A particle in a decomino

· A · · ·
· B C D E
F G H · ·
· I J · ·

A to J are unit squares. Bound the lowest eigenvalue λ of the continuum −∇² in the lettered region, with ψ = 0 on its walls. How is the kinetic energy shared between the directions?

Bounds, including the ranges in percent, are rounded outwards (lower ones down, upper ones up). Gaps and those ranges come from the printed bounds.

Enlarging the region lowers λ, so the enclosing 5×4 box gives λ ≥ π²(1/25 + 1/16) ≥ 1.011. Rounding it into a disc of the same area 10 also lowers it (Faber–Krahn), so λ ≥ 2.4048²π/10 ≥ 1.816. Along a wall-to-wall chord of length ℓ, the kinetic energy is at least π²/ℓ² per unit probability. Summed over the axis-parallel chords through a point, 1/ℓ² is 1/16 + 1/16 = 1/8 in B; 1/16 + 1/9 = 25/144 in C and G; 1/9 + 1/9 = 2/9 in H; 1/16 + 1/4 = 5/16 in I; 1/9 + 1/4 = 13/36 in J; 1/16 + 1 = 17/16 in A, D and E; and no less in F. So λ ≥ π²/8 ≥ 1.233.

The inscribed 2×3 rectangle BCGHIJ gives λ ≤ 13π²/36 ≤ 3.565. A better trial state mixes the normalized ground states of four rectangles, each extended by zero: u₁ on BCGHIJ (2×3, level 3.565), u₂ on ABGI (1×4, level 10.49), u₃ on BCDE (4×1, level 10.49) and u₄ on FGH (3×1, level 10.97). Where they overlap, (∫uᵢuⱼ, ∫∇uᵢ·∇uⱼ) is (0.534, 1.65) for u₁u₂; (0.214, 0.369) for u₁u₃; (0.580, 1.28) for u₁u₄; (0.139, 0.172) for u₂u₃; (0.415, 0.712) for u₂u₄. These are rounded to the safe side, and ψ = 20u₁ + u₂ + u₃ + 2u₄ has ∫ψ² ≥ 484.258 and ∫|∇ψ|² ≤ 1677.212, so λ ≤ 3.464.

Hersch's method gives each shared edge its own number p, and adds p∫ψ² over that edge to the energy on one side and −p∫ψ² on the other, which changes nothing in total. Each square then separates into intervals with these Robin coefficients at their ends (∞ at walls), and λ is at least the lowest square's level. The table gives each interval's two coefficients and its ground state, with rounded constants and coordinates measured within the square, and adds up the exact levels, each rounded down.

square | x ends: ground state | y ends: ground state | level ≥
A | (∞, ∞): sin(πx) | (−2.65, ∞): sinh(2.62(1−y)) | 9.869 − 6.876 = 2.993
B | (∞, 0.31): sin(1.75x) | (−0.76, 2.65): sinh(0.276(1−y) + 0.10) | 3.050 − 0.077 = 2.973
C | (−0.31, 2.62): sin(0.908(1−x) + 0.33) | (−0.15, ∞): sin(1.47(1−y)) | 0.824 + 2.158 = 2.982
D | (−2.62, 2.65): sinh(2.62(1−x) + 2.6) | (∞, ∞): sin(πy) | −6.864 + 9.869 = 3.005
E | (−2.65, ∞): sinh(2.62(1−x)) | (∞, ∞): sin(πy) | −6.876 + 9.869 = 2.993
F | (∞, −2.65): sinh(2.62x) | (∞, ∞): sin(πy) | −6.876 + 9.869 = 2.993
G | (2.65, 0.08): sin(1.21x + 0.43) | (0.99, 0.76): cos(1.23y − 0.68) | 1.461 + 1.514 = 2.975
H | (−0.08, ∞): sin(1.52(1−x)) | (0.63, 0.15): cos(0.829y − 0.65) | 2.304 + 0.687 = 2.991
I | (∞, 0.25): sin(1.72x) | (∞, −0.99): sin(0.173y) | 2.942 + 0.029 = 2.971
J | (−0.25, ∞): sin(1.39(1−x)) | (∞, −0.63): sin(1.02y) | 1.941 + 1.031 = 2.972

Hence λ ≥ 2.971, set by I. Subdividing tightens this. Each row below uses the optimal p on its grid for the lower bound, and Rayleigh–Ritz with piecewise biquadratic functions for the upper one. Graded parts grow as 1:3:5:… from both ends.

parts per side | numbers p | functions | lower | upper | gap/upper | time
1 | 11 | 23 | 2.980 | 3.212 | 7.2% | 7 ms
2 equal | 62 | 125 | 3.028 | 3.174 | 4.6% | 20 ms
4 equal | 284 | 569 | 3.088 | 3.161 | 2.3% | 30 ms
8 equal | 1208 | 2417 | 3.122 | 3.155 | 1.0% | 0.1 s
8 graded | 1208 | 2417 | 3.137 | 3.152 | 0.48% | 90 ms
16 graded | 4976 | 9953 | 3.1470 | 3.1514 | 0.14% | 0.6 s

The certificate's 2.971 closes 86% of the gap between Faber–Krahn's 1.816 and the upper bound 3.1514.

Let T be the ground state's kinetic energy along the x axis. Multiplying that term by t is the same as dividing lengths along the axis by √t, and the new level is at most 3.1514 + (t − 1)T.

t | lower | upper | hence
0.25 | 1.5324 | 1.5353 | T ≤ 2.16
0.64 | 2.4129 | 2.4178 | T ≤ 2.06
0.81 | 2.7651 | 2.7711 | T ≤ 2.04
1.21 | 3.5482 | 3.5571 | T ≥ 1.88
1.44 | 3.975 | 3.986 | T ≥ 1.87
4 | 7.980 | 8.011 | T ≥ 1.60

With 3.1470 ≤ λ ≤ 3.1514, T is 59% to 65% of λ along x (the best trial state has 62.4%).